A renormalized lower bound for the spin-½ XXZ chain with off-diagonal exchange

Each site n ∈ ℤ has a spin Sₙ of length ½ (ħ = 1), and

H = Σₙ [SˣₙSˣₙ₊₁ + SʸₙSʸₙ₊₁ + 0.5 SᶻₙSᶻₙ₊₁ + 0.25 (SᶻₙSˣₙ₊₁ + SˣₙSᶻₙ₊₁)].

Bound the ground-state energy per site, e, by consistent marginals that a matrix-product tensor compresses.

Bounds are rounded outwards (lower ones down, upper ones up). Gaps come from the printed numbers.

Turning every second spin by π about y makes the summand −SˣₙSˣₙ₊₁ + SʸₙSʸₙ₊₁ − 0.5 SᶻₙSᶻₙ₊₁ − 0.25 (SᶻₙSˣₙ₊₁ + SˣₙSᶻₙ₊₁), and all below is in that frame. Take the matrix-product state with A(↑) = [[6, −2], [−2, −1]] and A(↓) = [[4, 3], [3, −1]]. On the entries 11, 12, 22 of a symmetric M, its transfer map M → ΣAMAᵀ is [[52, 0, 13], [0, 3, −1], [13, −2, 2]], with leading eigenvalue 55.18. Contracting with the fixed point [[0.803, −0.004], [−0.004, 0.197]] (shown rounded) on both sides gives ⟨SˣₙSˣₙ₊₁⟩ = 0.18197, ⟨SʸₙSʸₙ₊₁⟩ = −0.11490, ⟨SᶻₙSᶻₙ₊₁⟩ = 0.11009, ⟨SᶻₙSˣₙ₊₁⟩ = 0.03596 and ⟨SˣₙSᶻₙ₊₁⟩ = 0.03596, so e ≤ −0.3698. Bond dimension χ = 48 gives e ≤ −0.3792. The best product state found has −0.2759, which puts the correlation energy at about 0.1033. Gaps to −0.3792, in brackets below, are fractions of that.

Minimizing the energy over density matrices of a window whose left and right marginals agree gives e ≥ −0.62501 on 2 sites (238%), −0.425 on 3 (44%), −0.425 on 4 (44%), −0.399 on 5 (19%), −0.399 on 6 (19%) and −0.390 on 7 (10%), the last in 2 s.

Beyond six sites, keep only ω = (1⊗W⊗1)ρ(1⊗W⊗1)ᵀ, of side 4χ², where W sends the inner spins to the product of their matrices: ↑↑ → [[40, −10], [−10, 5]], ↑↓ → [[18, 20], [−11, −5]], ↓↑ → [[18, −11], [20, −5]], ↓↓ → [[25, 9], [9, 10]], and so on. If R and L multiply in one more spin's matrix on the right and on the left, the next length's ω′ ⪰ 0 has tr_right ω′ = (1⊗R)ω(1⊗R)ᵀ and tr_left ω′ = (L⊗1)ω(L⊗1)ᵀ. The true state meets all these conditions whatever the tensor, so each entry below is a lower bound on e. A column ends when it stalls, closes the gap or reaches a preset length.

sites | side of ρ | the tensor above | a χ = 3 tensor with energy −0.3767 | a χ = 4 tensor with energy −0.3783
8 | 256 | −0.390 (10%), 0.1 s | −0.390 (10%), 0.4 s | −0.390 (10%), 2 s
12 | 4096 | −0.3871 (7.6%), 0.2 s | −0.3841 (4.7%), 0.9 s | −0.3839 (4.5%), 9 s
16 | 65536 | −0.3869 (7.5%), 0.3 s | −0.3826 (3.3%), 1 s | −0.3819 (2.6%), 15 s
24 | 2²⁴ | −0.3869 (7.5%), 0.6 s | −0.3819 (2.6%), 3 s | −0.3808 (1.5%), 29 s
32 | 2³² | not run | −0.3818 (2.5%), 4 s | not run

Compression leaves a gap of 0.0016 at best in this table, 6.8 times smaller than the 0.0108 of seven full sites. A random χ = 2 tensor gives −0.3868 (7.4%) on 12 sites, which beats the tensor above there. Altogether −0.3808 ≤ e ≤ −0.3792. The lower bound comes from the table's entry for 24 sites and χ = 4, and the upper from the state with χ = 48, by separate certificates that are not printed.

uncertified mean, in the turned frame | optimum on 24 sites, χ = 4 | a trial state of large χ
SˣₙSˣₙ₊₁ | 0.1607 | 0.1619
SʸₙSʸₙ₊₁ | −0.1483 | −0.1454
SᶻₙSᶻₙ₊₁ | 0.1263 | 0.1255
SᶻₙSˣₙ₊₁ | 0.0172 | 0.0182
SˣₙSᶻₙ₊₁ | 0.0172 | 0.0182